One electron on the bare nuclei of C₄H₃F₃ (SMILES CC#CC(F)(F)F)

The 10 nuclei of C₄H₃F₃ are fixed by this idealized Z-matrix, in bohr and degrees:
C1
C2 C1 2.75
C3 C2 2.25 C1 180
C4 C3 2.75 C2 180
F5 C4 2.55 C3 111
F6 C4 2.55 C3 111 F5 −120
F7 C4 2.55 C3 111 F5 120
H8 C1 2.05 C2 111 F5 125
H9 C1 2.05 C2 111 H8 −120
H10 C1 2.05 C2 111 H8 120
One nonrelativistic electron in ℝ³ has H = −½Δ − Σ Zᵢ/rᵢ in atomic units. We enclose the deepest levels of this ion, C₄H₃F₃⁵³⁺.

Bounds are rounded outwards (lower ones down, upper ones up). Percentages come from the printed numbers.

Near a nucleus Z, the other 9 attract by Φ + U₁ + U₂ + …, where the multipole Uₗ has the angular mean square (Mₗrˡ)²/(2l+1), so M₁ is the field. Its 1s level should be near e = −Z²/2 − Φ. Distances are shown rounded, but all sums use them unrounded.
F5, F6 and F7: Φ = 6/8.98 + 6/6.38 + 6/4.37 + 6/2.55 + 2×9/4.12 + 2×1/10.1 + 1/9.41 ≈ 10.005, so e ≈ −50.505. The fields at F5, 0.92 from C4, 0.53 from F6, 0.53 from F7, 0.31 from C3 and 5 more, combine to M₁ = 2.20; M₂ = 0.525 and M₃ = 0.150.

Cutting space into disjoint balls and their exterior, with Neumann conditions, lowers every level. For a nucleus alone in a ball of radius d, the slopes of hydrogen's regular s and p solutions at Zd give floors, in units of Z²: F (d = 1.1) has its first two levels above −0.501×81 and −0.142×81; C (d = 0.7) has no level under −0.522×36; H (d = 0.6) has no level under −2.557. In C4's ball the others attract by at most Σ Z/(distance − 0.7) ≈ 6/7.05 + 6/4.3 + 6/2.05 + 3×9/1.85 + 3×1/7.998, which rounds up to 20.2. The exterior's potential is harmonic, so it is lowest on some ball's surface. For each ball, here are that attraction, the floors under its first two levels, and the floor under the potential on its surface.
ball | others | first | second | surface
C1 | 10.7 | −29.5 | – | −19.3
C2 | 13.9 | −32.7 | – | −22.5
C3 | 16.2 | −35.0 | – | −24.8
C4 | 20.2 | −39.0 | – | −28.8
F5, F6, F7 | 14.2 | −54.8 | −25.8 | −22.4
H8 (the worst H) | 11.5 | −14.1 | – | −13.2
So at most 3 levels lie under ρ = −39, set by C4's first level, and the ground energy is at least −54.8, against −1458 for the united atom. The balls tried give no ρ a full hartree above the 1s levels of C, so those aren't enclosed.

With that count, Temple's lower bound lies about σ²/(−39 − e) under the energy of a trial function with variance σ². A plain 1s has σ² ≈ M₁²/Z² + 9M₂²/2Z⁴ + 45M₃²/Z⁶. The factor 1 + Σ Uₗ(1/(lZ²) + r/((l+1)Z)), over l ≤ L, cancels those multipoles and gains about 9M₁²/4Z⁴ + 15M₂²/2Z⁶ + 525M₃²/8Z⁸.
F5, F6 and F7: σ² ≈ 2.20²/81 + 0.525²/1458 + 0.150²/11810 ≈ 0.060, and with every remainder bounded it is at most 0.060, costing 0.060/11.5 = 0.0052. Polarizing gains 0.0017 + 3.9×10⁻⁶ + 3.4×10⁻⁸, and leaves σ² ≤ 0.00030, 2.4×10⁻⁵, 2.1×10⁻⁵ for L = 1, 2, 3.

Lehmann's method treats the 3 functions together: if (H−λ)(H−ρ) is negative on the span of m of them, m levels lie between λ and ρ. Terms between sites are bounded by Cauchy–Schwarz. This and Ritz's upper bounds take 0.3 s of interval arithmetic. The table has each level's enclosure without polarization, its widths before rounding as L grows, and the best enclosure.
level | near | L=0 | widths at L=1, 2, 3 | best | width/Φ
1 | F5/F6/F7 | [−50.5098, −50.5045] | 3×10⁻⁵, 2×10⁻⁶, 2×10⁻⁶ | [−50.506210, −50.506208] | 2×10⁻⁵%
2 | F5/F6/F7 | [−50.5098, −50.5045] | 3×10⁻⁵, 2×10⁻⁶, 2×10⁻⁶ | [−50.506210, −50.506208] | 2×10⁻⁵%
3 | F5/F6/F7 | [−50.5098, −50.5045] | 3×10⁻⁵, 2×10⁻⁶, 2×10⁻⁶ | [−50.506210, −50.506208] | 2×10⁻⁵%

F6 and F7, 4.12 apart, have an element of H − e of at most 2×10⁻⁹ between their functions. Levels 2 and 3 aren't resolved, and differ by at most 2.0×10⁻⁶. The balls' −54.8 was 8.5% too low.